Slowest relaxation of collisions that conserve two charges

N particles react by
A + C ⇌ 2B, k = 3 forward, 1 back
A + E ⇌ B + D, k = 9 forward, 1 back
B + E ⇌ C + D, k = 3 forward, 1 back
at rates k·nn′/N, or k·n(n − 1)/N for like reactants. Bound the master equation's least nonzero decay rate Δ, over all compositions, as N → ∞.

All bounds are rounded outwards (lower ones down, upper ones up). The percentage width comes from the printed bounds.

Write dp/dt = −Hp/N. Detailed balance holds at A:B:C:D:E = 1:3:3:3:1, so H is similar to a sum of positive terms hᵢⱼ, one for each pair of particles. It conserves n(B) + 2n(C) − n(D) and n(B) + 2n(C) + n(E). Two particles: H = [[3,−2], [−3,2]] on AC,BB; H = [[9,−1], [−9,1]] on AE,BD; H = [[3,−1], [−3,1]] on BE,CD; and H = 0 on any other pair. So a pair term has norm 10.

Upper bounds. The fractions obey a′ = −3ac − 9ae + b² + bd, b′ = 6ac + 9ae − 2b² − bd − 3be + cd, c′ = −3ac + b² + 3be − cd, d′ = 9ae − bd + 3be − cd, e′ = −9ae + bd − 3be + cd. Near an equilibrium, linear observables are eigenfunctions up to an error of order 1/√N, so each nonzero eigenvalue x of the linearized dynamics is at least Δ. Among the species present, its matrix is minus the Jacobian. For absent species it is instead minus the rate matrix of one such particle in that background, which counts as lost when a reaction leaves two of them. A search for equilibria with low x gave these examples. By composition A:B:C:D:E,
0:0:1:0:0 has [[3,0,0,0,0], [0,0,0,0,0], [0,0,0,0,0], [0,0,0,1,0], [0,0,0,0,0]], x³(x − 1)(x − 3) = 0, so Δ ≤ 1.
0:0:0:1:0 has [[0,0,0,0,0], [0,1,0,0,0], [0,0,1,0,0], [0,0,0,0,0], [0,0,0,0,0]], x³(x − 1)² = 0, so Δ ≤ 1.
1:0:0:18:0 has [[0,0,0,0,0], [0,18,0,0,−9], [0,0,21,0,0], [0,0,0,0,0], [0,−18,0,0,9]]/19, x³(19x − 21)(19x − 27) = 0, so Δ ≤ 21/19.
0:0:18:0:1 has [[63,0,0,0,0], [0,3,0,−18,0], [0,0,0,0,0], [0,−3,0,18,0], [0,0,0,0,0]]/19, x³(19x − 21)(19x − 63) = 0, so Δ ≤ 21/19.
0:0:0:18:1 has [[9,−18,0,0,0], [−9,21,−18,0,0], [0,−3,18,0,0], [0,0,0,0,0], [0,0,0,0,0]]/19, x³(19x² − 48x + 27) = 0, so Δ ≤ (24 − 3√7)/19 ≤ 0.8455.
108:18:1:1944:36 has [[327,−1980,324,−18,972], [−330,2124,−2592,17,−918], [3,−144,2268,1,−54], [−324,1836,1944,19,−1026], [324,−1836,−1944,−19,1026]]/2107, x³(4439449x² − 12144748x + 8012811) = 0, so Δ ≤ 1.111.

Lower bounds. H² sums products of pair terms that coincide (≥ 0), share one particle (T) or are disjoint (R ≥ 0). If T + tR ≥ κH for n particles and some fixed t, averaging over the n-subsets of N particles gives T + tR(n − 3)/(N − 3) ≥ κH(N − 2)/(n − 2). For large N the left side is at most H², so Δ ≥ κ/(n − 2). For n = 3, κ is the least generalized eigenvalue away from the zero mode. On the classes of connected states on which H acts, leaving out repeated spectra:
AAC,ABB: H = [[6,−2], [−6,2]], T = [[18,−6], [−18,6]], κ = 3
AAE,ABD: H = [[18,−1], [−18,1]], T = [[162,−9], [−162,9]], κ = 9
ABC,BBB: H = [[3,−6], [−3,6]], T = [[12,−24], [−12,24]], κ = 4
ABE,ACD,BBD: H = [[12,−1,−2], [−3,4,−2], [−9,−3,4]], T = [[63,−6,−10], [−18,6,0], [−45,0,10]], 5κ² − 32κ + 30 = 0, κ = (16 − √106)/5
ACE,BBE,BCD: H = [[12,−2,−1], [−3,8,−1], [−9,−6,2]], T = [[54,−24,−2], [−36,42,−3], [−18,−18,5]], 5κ² − 44κ + 78 = 0, κ = (22 − √94)/5
ADE,BDD: H = [[9,−2], [−9,2]], T = [[9,−2], [−9,2]], κ = 1
AEE,BDE,CDD: H = [[18,−1,0], [−18,4,−2], [0,−3,2]], T = [[162,−12,2], [−216,18,−4], [54,−6,2]], κ² − 10κ + 6 = 0, κ = 5 − √19
So Δ ≥ 0.641.
For n = 4, t = 1, κ is the least generalized eigenvalue away from the zero mode. On the worst classes of connected states on which H acts, leaving out repeated spectra:
AABE,AACD,ABBD: H = [[21,−1,−2], [−3,7,−2], [−18,−6,4]], T + R = [[288,−12,−28], [−36,30,−6], [−252,−18,34]], 8κ² − 143κ + 456 = 0, κ = 4.154
AAEE,ABDE,ACDD,BBDD: H = [[36,−1,0,0], [−36,13,−2,−4], [0,−3,5,−2], [0,−9,−3,6]], T + R = [[972,−39,2,4], [−1404,135,−16,−32], [108,−24,14,0], [324,−72,0,28]], (3κ − 7)(κ² − 34κ + 177) = 0, κ = 7/3
ABCE,ACCD,BBBE,BBCD: H = [[15,−2,−6,−2], [−3,8,0,−2], [−3,0,15,−1], [−9,−6,−9,5]], T + R = [[150,−26,−132,−10], [−39,44,36,−10], [−66,12,186,−10], [−45,−30,−90,30]], 29κ³ − 742κ² + 5645κ − 13230 = 0, κ = 4.844
ABEE,ACDE,BBDE,BCDD: H = [[24,−1,−2,0], [−6,13,−2,−2], [−18,−3,10,−2], [0,−9,−6,4]], T + R = [[414,−27,−46,6], [−162,90,−12,−10], [−414,−18,100,−14], [162,−45,−42,18]], 11κ³ − 323κ² + 2559κ − 5634 = 0, κ = 3.750
ACCE,BBCE,BCCD: H = [[15,−2,−1], [−6,8,−2], [−9,−6,3]], T + R = [[126,−30,−4], [−90,54,−8], [−36,−24,12]], (κ − 4)(2κ − 19) = 0, κ = 4
ACEE,BBEE,BCDE,CCDD: H = [[21,−2,−1,0], [−3,14,−1,0], [−18,−12,5,−4], [0,0,−3,4]], T + R = [[270,−48,−14,4], [−72,156,−12,4], [−252,−144,41,−20], [54,36,−15,12]], 4κ³ − 106κ² + 795κ − 1287 = 0, κ = 2.222
ADDE,BDDD: H = [[9,−3], [−9,3]], T + R = [[18,−6], [−18,6]], κ = 2
ADEE,BDDE,CDDD: H = [[18,−2,0], [−18,5,−3], [0,−3,3]], T + R = [[180,−26,6], [−234,38,−12], [54,−12,6]], κ² − 12κ + 14 = 0, κ = 6 − √22
AEEE,BDEE,CDDE: H = [[27,−1,0], [−27,7,−2], [0,−6,2]], T + R = [[486,−24,2], [−648,54,−10], [162,−30,8]], κ² − 22κ + 66 = 0, κ = 11 − √55
BCEE,CCDE: H = [[6,−2], [−6,2]], T + R = [[24,−8], [−24,8]], κ = 4
So Δ ≥ 0.654.

Lower bounds on Δ as n grows. Knabe's version uses only the n-particle gap ε and the pair term's norm, and the other columns are κ/(n − 2):
n | largest matrix | gap ε of H ≥ | Knabe (ε − 10)/(n − 2) | t = 0 | t = 1 | t = 100 | seconds
3 | 3 | 4.788 | none | 0.641 | 0.641 | 0.641 | 0.07
4 | 4 | 5.583 | none | 0.654 | 0.654 | 0.654 | 0.1
5 | 6 | 6.384 | none | 2/3 | 2/3 | 2/3 | 0.2
7 | 9 | 8 | none | 0.686 | 0.686 | 0.686 | 0.5
10 | 16 | 10.45 | 9/160 | 0.709 | 0.709 | 0.709 | 0.9
15 | 31 | 14.61 | 0.354 | 0.737 | 0.737 | 0.737 | 2

So 0.737 ≤ Δ ≤ 0.8455, a width of 13% of the upper bound. A worst state (uncertified) at n = 15, t = 100 has mean composition 1:≈0:5:91:3%, against 0:0:0:95:5% for the best equilibrium above.